Density-matrix conditions for an acyclic C₁₂H₁₄ non-Kekulé diradical in the Hubbard model

The molecule is C₁₂H₁₄, with the SMILES [CH2]C=C(C=C)C(=C)C(=C)C([CH2])=C. Its 12 carbons, numbered in that order, have one π orbital each, and the 11 bonds are 1–2–3–4–5, 6–7, 8–9, 10–11, 3–6, 6–8, 8–10 and 10–12. The Hamiltonian is H = −t Σ hᵢⱼ + U Σ nᵢ↑nᵢ↓, where hᵢⱼ = Σσ (c†ᵢσ cⱼσ + h.c.) hops along a bond. Here t = 1 and U = 2, so energies are in units of t.

We bound E₀, the lowest energy of this finite lattice model with 12 π electrons and any spin, by minimizing ⟨H⟩ under conditions that every two-electron density matrix obeys. The dual solutions are verified in interval arithmetic.

Bounds are rounded outwards (lower ones down, upper ones up, after a tiny safety margin that can shift even round values). Gaps, gains and their percentages come from the printed numbers.

The Hückel levels are ±2.251, ±1.795, ±1.161, ±1, ±0.603 and 0 (twice), so 12 free electrons leave an open shell, with two in the two orbitals at 0. The best determinant found, with Sᶻ = 1, gives E₀ ≤ −8.295 and a Lanczos vector of spin 1 over 853,776 determinants gives E₀ ≤ −9.014, a correlation energy of 0.719.

Averaged over spin rotations and the four permutations of the atoms that preserve H, the one- and two-electron density matrices have 2415 distinct entries, which fix ⟨H⟩ and are tied by ⟨Σnᵢ⟩ = 12 and ⟨c†c(Σnᵢ − 12)⟩ = 0. Condition D asks for ⟨A†A⟩ ≥ 0 for every combination A of products cc, which gives blocks of 78 singlet and 66 triplet pairs. Alone, it lets all 66 electron pairs take the ground state of two electrons with the one-body terms divided by 11. That energy is at least −0.3728 for a singlet and −0.3679 for a triplet, so E₀ ≥ 66×(−0.3728) = −24.6048. This puts 9.54 electrons in one orbital.

Q does the same for c†c†, and G for c†c less a constant, with 144 charge and 144 spin operators. T1 and T2 ask for ⟨A†A + AA†⟩ ≥ 0 with A made of ccc or of c†cc, in which three-electron terms cancel. Here their terms lie on at most two atoms or on one of the 14 connected triples. Symmetry splits the blocks further.

conditions | largest block | seconds | E₀ ≥ | gap/correlation energy
DQ | 49 | 7.2 | −10.845 | 255%
DG | 86 | 17 | −9.263 | 35%
DQG | 86 | 20 | −9.221 | 29%
DQG + T1 | 97 | 25 | −9.155 | 20%
DQG + T2 terms within a bond | 86 | 22 | −9.221 | 29%
DQG + T2 terms on any two atoms | 240 | 29 | −9.138 | 17%
DQG + T1 + T2 | 300 | 49 | −9.100 | 12%

The optima found violate the missing conditions by these lowest eigenvalues, for A with a unit vector of coefficients over distinct products of spin orbitals.

optimum | Q (singlet, triplet) | G (charge, spin) | T1 (spin ½, 3/2) | T2 (spin ½, 3/2)
D | −4.8, −4.8 | −21, −48 | −3.8, −2.9 | −26, −25
DQ | imposed | −0.54, −0.41 | −0.082, −0.037 | −0.49, −0.41
DG | −0.059, −0.0043 | imposed | −0.041, −0.020 | −0.062, −0.021
DQG | imposed | imposed | −0.0096, −0.016 | −0.021, −0.018
DQG + T1 | imposed | imposed | imposed | −0.019, −0.011

A most violated T2 operator at the DQG optimum has 12%, 88% and 0% of its weight on one, two and three atoms. Of the 0.121 that T1 and T2 gain together, T1 alone brings 55% and T2 within bonds 0%. Taking one block out of DQG lowers its unrounded bound by 0.224 for G's spin block, 0.081 for G's charge block, 0.040 for D's singlets and 0.040 for Q's singlets, and by under 0.001 for D's triplets or Q's triplets. Some of the uncertified optimal moments compare with the symmetry-averaged trial state's as follows.

moment | DQ | DQG | all five | trial state
⟨n₁↑n₁↓⟩ | 0.065 | 0.122 | 0.130 | 0.133
⟨n₂↑n₂↓⟩ | 0.080 | 0.161 | 0.166 | 0.169
⟨n₃↑n₃↓⟩ | 0.072 | 0.150 | 0.167 | 0.175
⟨n₆↑n₆↓⟩ | 0.084 | 0.168 | 0.179 | 0.184
⟨n₇↑n₇↓⟩ | 0.068 | 0.115 | 0.121 | 0.130
⟨h₁₂⟩ | 1.553 | 1.493 | 1.506 | 1.521
⟨h₂₃⟩ | 0.912 | 0.960 | 0.958 | 0.951
⟨h₃₆⟩ | 0.850 | 0.900 | 0.915 | 0.892
⟨h₆₇⟩ | 1.450 | 1.351 | 1.365 | 1.402
⟨h₆₈⟩ | 0.655 | 0.769 | 0.766 | 0.731
⟨S₁·S₂⟩ | −0.930 | −0.408 | −0.393 | −0.394
⟨S₂·S₃⟩ | −0.380 | −0.177 | −0.163 | −0.150
⟨S₃·S₆⟩ | −0.327 | −0.147 | −0.143 | −0.129
⟨S₆·S₇⟩ | −0.820 | −0.339 | −0.331 | −0.334
natural occupation 5 | 1.920 | 1.825 | 1.813 | 1.842
natural occupation 6 | 1.000 | 1.000 | 1.000 | 1.000
natural occupation 7 | 1.000 | 1.000 | 0.999 | 1.000
natural occupation 8 | 0.080 | 0.176 | 0.188 | 0.158

As U varies, the first three rungs give these lower bounds.

U | best determinant | trial spin | E₀ ≤ | DQ | DG | DQG | last gap/correlation energy
−4 | −28.795 | 0 | −30.206 | −264.001 | −30.763 | −30.657 | 32%
1 | −10.842 | 1 | −11.064 | −11.869 | −11.148 | −11.132 | 31%
2 | −8.295 | 1 | −9.014 | −10.845 | −9.263 | −9.221 | 29%
4 | −5.078 | 1 | −6.206 | −9.478 | −6.722 | −6.661 | 40%
8 | −2.695 | 1 | −3.565 | −7.811 | −4.187 | −4.143 | 66%
16 | −1.368 | 1 | −1.859 | −5.976 | −2.329 | −2.316 | 93%